Magnetization steps of spins 1/2 on a ring of 20 with second-neighbour bonds

All 20 sites have spin s = 1/2. H = Σ J Sᵢ·Sⱼ over 40 bonds:
J = 2 on 1–3, 1–19, 2–4, 2–20, 3–5, 4–6, 5–7, 6–8, 7–9, 8–10, 9–11, 10–12, 11–13, 12–14, 13–15, 14–16, 15–17, 16–18, 17–19, 18–20
J = 1 on the path 1–2–…–20, 1–20
Bound the lowest energy E(S) of each total spin. With M the total Sᶻ, which M are provably the ground state's in H − hM?

Bounds on E(S) are rounded outwards (lower ones down, upper ones up). Gaps, steps and percentages come from the printed numbers.

The polarized state has E(10) = 20×0.25 + 20×0.5 = 15. A magnon Σ uᵢS⁻ᵢ lowers this by ε if εuᵢ = Σⱼ J sⱼ(uᵢ − uⱼ). Here Σⱼ J sⱼ is 3 on every site, which leads to ε(ε − 2)(ε − 5)²(ε² − (13/2)ε + 31/4)²(ε² − (15/2)ε + 55/4)²(ε⁴ − 10ε³ + (135/4)ε² − (85/2)ε + 205/16)² = 0. The largest ε is 5 (2-fold). Magnons are bosons whose hard cores and SᶻSᶻ repulsion (J > 0) only raise the energy, so E(10 − k) ≥ 15 − 5k, and ε is the saturation field. A mode with this ε has u = 1 on {1,5,9,13,17} and −1 on {3,7,11,15,19}, and 0 elsewhere.

For S = 3, split H − 3M into solvable pieces and their symmetry images, whose minima add up to a lower bound. S(A) sums the spins on the sites A, and a ⊗ b → c gives the sizes of two spins and of their sum. M′ is a piece's own M:
  1.5 S₁·S₃ − 1.5M′ is least at 1/2 ⊗ 1/2 → 0: 1.5×(−0.75) − 1.5×0 = −1.125 [20 images]
  0.25 S(1,2,3)² is least at spin 1/2: 0.25×0.75 = 0.1875 [20 images]
Bonds in several pieces get their full J: 2×0.5 = 1 on 1–2; 1.5 + 0.5 = 2 on 1–3 (and bonds equivalent by symmetry). The pieces' fields total 2×1.5 = 3 on every site. Subtract the squares' s(s+1) terms, 11.25. The sum is −20×1.125 + 20×0.1875 − 11.25 = −30, so at M = S, E(S) ≥ −30 + 3S.

A moment bound minimizes ⟨H⟩ requiring only ⟨O†O⟩ ≥ 0 for spin polynomials O of a given degree (at degree 3, scalars and vectors on connected sites), and that S² acts as S(S+1) in the moments used. From degree 2 it also uses two facts about a sector's lowest state: ⟨[H, Sᵢ·Sⱼ×Sₖ]⟩ = 0, and ⟨[O, [H, O]]⟩ ≥ 0 for O = Σ c Sᵢ·Sⱼ. At S = 3 the sizes are 10 (<0.1 s), 440 (2 s) and 1321 (5 s) moments. Certified bounds on E(S), with the pieces retuned for each S:
S | multiplets | magnons ≥ | pieces ≥ | degree 1 ≥ | degree 2 ≥ | degree 3 ≥ | trial ≤
9 | 19 | 10.000 | 9.750 | −7.501 | 9.792 | 9.996 | 10.000
8 | 170 | 5.000 | 4.500 | −12.001 | 4.509 | 4.965 | 5.085
7 | 950 | 0.000 | −0.750 | −16.001 | −0.388 | 0.161 | 0.495
6 | 3705 | −5.000 | −6.000 | −19.501 | −4.879 | −4.294 | −3.916
5 | 10,659 | −10.000 | −11.250 | −22.501 | −8.902 | −8.311 | −7.724
4 | 23,256 | −15.000 | −16.500 | −25.001 | −12.350 | −11.820 | −11.351
3 | 38,760 | −20.000 | −21.000 | −27.001 | −15.054 | −14.620 | −13.969
2 | 48,450 | −25.000 | −22.500 | −28.501 | −16.933 | −16.656 | −16.411
1 | 41,990 | −30.000 | −22.500 | −29.501 | −17.996 | −17.802 | −17.451
0 | 16,796 | −35.000 | −22.500 | −30.001 | −18.448 | −18.319 | −18.275

Relative to the spectrum's width, about 15 + 18.275 = 33.275, the worst gaps to the trial energies are 50% for magnons (at S = 0), 21% for pieces (at S = 3), 53% for degree 1 (at S = 9), 3.5% for degree 2 (at S = 5) and 2.0% for degree 3 (at S = 3).

M = S is lowest wherever its trial energy − hS is below the lower bound − hS′ of every other spin S′. That proves these steps below saturation:
  M = 0 between h = 0 and −17.802 + 18.275 = 0.473
  M = 2 between h = −16.411 + 17.802 = 1.391 and −14.62 + 16.411 = 1.791
The widest of these, at M = 0, spans 9.5% of the saturation field. The table leaves M = 1, 3, 4, 5, 6, 7, 8 and 9 undecided.